12 + 8 unequal charges on the sphere S³ with the Coulomb repulsion 1/r

20 classical particles lie on the unit sphere in ℝ⁴: 12 of kind A with charge q = 1 and 8 of kind B with charge q = 2. A pair at chord distance r has the energy qq′ times 1/r. Enclose the lowest total energy E₀.

Bounds are rounded outwards (lower ones down, upper ones up). Unless stated otherwise, gaps come from the printed bounds, and shares of the gap are rounded so that they add up.

With t = x·y = 1 − r²/2, two unit charges have f(t) = 1/(2 − 2t)^(1/2). The zonal polynomials of S³ are P₁ = t, P₂ = (4t² − 1)/3, P₃ = 2t³ − t, P₄ = (16t⁴ − 12t² + 1)/5, … By the addition theorem, Σ_ij z_i z_j P_k(t_ij) ≥ 0 for any weights z.

First take z = q. Then any h = Σ c_k P_k ≤ f with c₁, c₂, … ≥ 0 gives E₀ ≥ [784c₀ − 44h(1)]/2, as Σq = 28 and Σq² = 44. That is the Delsarte–Yudin problem for M = 196/11 ≈ 17.818 equal particles. If their low multipoles vanished, a particle's partners would have Σ t^j = M⟨t^j⟩ − 1, with the uniform average ⟨t^j⟩, that is −1, 3.4545, −1, 1.2273, −1, … The best h of degree m touches f at the nodes t of their Gauss or Radau rule, with weights w, and proves 22 Σ w f. The table uses the unrounded t and w.
m | t (w) | f(t) | lower bound
1 | −0.059 (16.82) | 0.6870 | 254.1
2 | −1 (3.12), 0.155 (13.69) | 0.5000, 0.7693 | 266.13
3 | −0.570 (7.34), 0.336 (9.48) | 0.5643, 0.8677 | 272.06
4 | −1 (0.76), −0.447 (7.6), 0.373 (8.46) | 0.5000, 0.5878, 0.8929 | 272.826

A single h touches f at the same t for all pairs, whatever their charges. Instead give pairs of the kinds a and b their own h_ab = c_ab + Σ G_k[a, b] P_k ≤ f. If the matrices G_k are positive semidefinite, each multipole term T_k = ½ Σ_ij q_i q_j G_k[a_i, a_j] P_k(t_ij) is nonnegative, and E is a constant plus Σ_pairs qq′(f − h_ab) + Σ T_k. A certificate of degree 4, checked in interval arithmetic, is
h_AA = 0.80109 + 0.5194 P₁ + 0.3415 P₂ + 0.1903 P₃ + 0.0671 P₄
h_AB = 0.79447 + 0.4888 P₁ + 0.2946 P₂ + 0.1393 P₃ + 0.0385 P₄
h_BB = 0.78606 + 0.4601 P₁ + 0.2543 P₂ + 0.1024 P₃ + 0.0221 P₄
The G_k pass an exact positivity test, with determinants 5.1×10⁻⁵, 5.4×10⁻⁵, 8.2×10⁻⁵, 6.6×10⁻⁷. The constant is qq′c_ab for each pair, less ½q² Σ_k G_k[a, a] for each particle:
E₀ ≥ 66 × 0.80109 + 192 × 0.79447 + 112 × 0.78606 − 6 × 1.1183 − 16 × 0.8389 = 273.3167.

Semidefinite programs give the best certificates. The middle columns are the dual optimum's nearest shell with at least 0.05 partners, as t (partners), and are uncertified.
degree | A around A | A around B | B around B | lower bound | seconds
1 | −0.016 (11) | −0.054 (12) | −0.094 (7) | 254.2 | 0.07
2 | 0.223 (9.47) | 0.163 (9.25) | 0.099 (6.06) | 266.26 | 0.1
4 | 0.522 (4.63) | 0.384 (5.99) | 0.244 (4.22) | 273.328 | 0.2
5 | 0.518 (4.91) | 0.395 (5.4) | 0.25 (4.49) | 273.417 | 0.2
9 | 0.516 (4.65) | 0.396 (5.68) | 0.26 (4.15) | 273.444 | 0.3
16 | 0.516 (4.65) | 0.396 (5.68) | 0.26 (4.15) | 273.444 | 0.5

The best of 800 numerical descents has its nearest pairs in these ranges (up to four in a row).
pairs | t (partners) | energy of all such pairs
A around A | 0.56 (2.67), 0.4 (0.67), 0.31 to 0.29 (2), −0.28 (1.33) | 50.957
A around B | 0.43 to 0.37 (5.5), −0.24 to −0.25 (2), −0.32 (1), −0.54 to −0.55 (3) | 142.805
B around B | 0.34 (1), 0.27 to 0.2 (2.75), −0.31 (0.5), −0.46 (2) | 79.918
So 273.444 ≤ E₀ ≤ 273.680. Relative to the correlation energy (the 40.39 saved over random positions), the gap is 2.1% with a single h of degree 4, and with matrices 48% at degree 1, 18% at 2, 0.87% at 4, 0.65% at 5, 0.58% at 9 and 0.58% at 16.

From unrounded values, the last gap comes from f − h on AA pairs (21%), T₄ (18%), f − h on AB pairs (13%), T₆ (13%) and other terms, each no larger (35% in all). In the degree-16 certificate, the top eigenvectors of G₁, G₂, …, times the charges, weight a B 1.86, 1.66, 1.36, 0.91, 0.19 times as much as an A, against the charge ratio 2.